Bounds on the charge gap of a C₁₀H₆ hydrocarbon with two squares and one hexagon in the Hubbard model

The molecule is C₁₀H₆, with the SMILES C1=CC2=CC3=CC=C3C=C12. Its 10 carbons, numbered in that order, have one π orbital each, and the 12 bonds are 1–2–…–10, 1–10, 3–10 and 5–8. The Hamiltonian is H = −t Σ hᵢⱼ + U Σ nᵢ↑nᵢ↓, where hᵢⱼ = Σσ (c†ᵢσ cⱼσ + h.c.) hops along a bond. Here t = 1 and U = 6, so energies are in units of t.

E(N) is the lowest energy of this finite lattice model with N π electrons and any spin. We bound Δ = E(11) + E(9) − 2E(10), the model's ionization energy less its electron affinity.

Bounds are rounded outwards (lower ones down, upper ones up). Differences and percentages come from the printed numbers.

The Hückel levels are ±2.481, ±2, ±1.170, ±0.689 and 0 (twice), so 10 free electrons leave an open shell, with two in the two orbitals at 0. The graph is bipartite, so particle–hole symmetry gives E(11) = E(9) + 6.

energy | N = 9 | N = 10 | N = 11 | second difference
free electrons | −12.680 | −12.680 | −12.680 | 0.000
least interaction energy | 0 | 0 | 6 | 6
best determinant found (upper bounds) | −4.653 | −3.773 | 1.347 | 4.240
Lanczos vector (upper bounds) | −6.003 | −4.667 | −0.003 | 3.328

The Lanczos vectors have spins 1/2, 0 and 1/2. To prove Δ > 0, lower bounds on E(9) and E(11) must add up to more than 2×(−4.667) = −9.334. For each N we minimize ⟨H⟩ over moments for which ⟨A†B⟩ is a positive semidefinite matrix and ⟨A†(Σnᵢ − N)⟩ = 0, averaging over the four permutations of the atoms that preserve H, and verify the dual solution in interval arithmetic. For N = 9 and 11 every multiplet has a member with total Sᶻ = ½, so that is fixed too. Rung 0 draws A and B from 1, cᵢσ, nᵢ, nᵢ↑nᵢ↓, cᵢ↑cᵢ↓ and the spins Sᵢ, and each later rung adds a family, all together with adjoints, spin-rotated images and i ↔ j.

rung | added | most moments | seconds | E(9) ≥ | E(10) ≥ | E(11) ≥ | Δ ≥ | Δ ≤
0 | – | 183 | 0.4 | −12.681 | −12.681 | −6.681 | −10.028 | 19.356
1 | nᵢ↓cᵢ↑ on the 10 atoms | 259 | 0.5 | −7.802 | −5.905 | −1.802 | −0.270 | 5.804
2 | Sᶻᵢcⱼ↑ + S⁻ᵢcⱼ↓ on the 12 bonds | 604 | 1.8 | −6.966 | −5.222 | −0.966 | 1.402 | 4.438
3 | Sᶻᵢcₖ↑ + S⁻ᵢcₖ↓ on the 14 pairs i, k two bonds apart | 1319 | 10 | −6.697 | −4.942 | −0.697 | 1.940 | 3.878
4 | Sᶻᵢ(nⱼ↓ − ½)cⱼ↑ + S⁻ᵢ(nⱼ↑ − ½)cⱼ↓ on the 12 bonds | 2074 | 34 | −6.540 | −4.845 | −0.540 | 2.254 | 3.684
5 | three-site density matrices, ρ ⪰ 0 on the 18 connected triples | 2551 | 69 | −6.414 | −4.828 | −0.414 | 2.506 | 3.650
6 | c†ᵢσ cⱼσ′ and cᵢσ cⱼσ′ on the 12 bonds | 2929 | 76 | −6.414 | −4.826 | −0.414 | 2.506 | 3.646
7 | nᵢcⱼ↑ on the 12 bonds | 3774 | 123 | −6.398 | −4.817 | −0.398 | 2.538 | 3.628

Rung 2 is the first to prove Δ > 0. By the last, 10 electrons are favoured over both 9 and 11 for every chemical potential between −4.667 + 6.398 = 1.731 and −0.398 + 4.667 = 4.269. Rung 3 shows that the determinants' 4.240 is too high. The last brackets on the three energies are 0.395, 0.150 and 0.395 wide, which makes that on Δ 1.090 wide, or 33% of the trial states' |Δ|.

Rung 6 gives these bounds when it is told less about the sector.

rung 6 with | E(9) ≥ | E(10) ≥ | E(11) ≥ | Δ ≥ | Δ ≤
no condition on Sᶻ | −6.445 | −4.826 | −0.445 | 2.444 | 3.646
only ⟨Σnᵢ⟩ = N | −6.445 | −4.826 | −0.445 | 2.444 | 3.646

These are some of the last rung's uncertified moments, with the symmetry-averaged trial states' in brackets.

moment | N = 9 | N = 10 | N = 11
⟨n₁⟩ | 0.923 (0.928) | 1.000 (1.000) | 1.077 (1.072)
⟨n₃⟩ | 0.880 (0.869) | 1.000 (1.000) | 1.120 (1.131)
⟨n₄⟩ | 0.893 (0.906) | 1.000 (1.000) | 1.107 (1.094)
Σ⟨nᵢ↑nᵢ↓⟩ | 0.484 (0.495) | 0.622 (0.602) | 1.484 (1.495)

For other values of U rung 5 gives:

U | E(9) | E(10) | E(11) | Δ ≥ | trial Δ | Δ ≤
1 | [−10.941, −10.856] | [−10.623, −10.508] | [−9.941, −9.856] | 0.134 | 0.304 | 0.534
2 | [−9.574, −9.373] | [−8.914, −8.732] | [−7.574, −7.373] | 0.316 | 0.718 | 1.082
4 | [−7.633, −7.277] | [−6.413, −6.209] | [−3.633, −3.277] | 1.152 | 1.864 | 2.272
8 | [−5.622, −5.205] | [−3.813, −3.692] | [2.378, 2.795] | 4.140 | 4.974 | 5.216
16 | [−4.168, −3.814] | [−2.016, −1.965] | [11.832, 12.186] | 11.594 | 12.302 | 12.404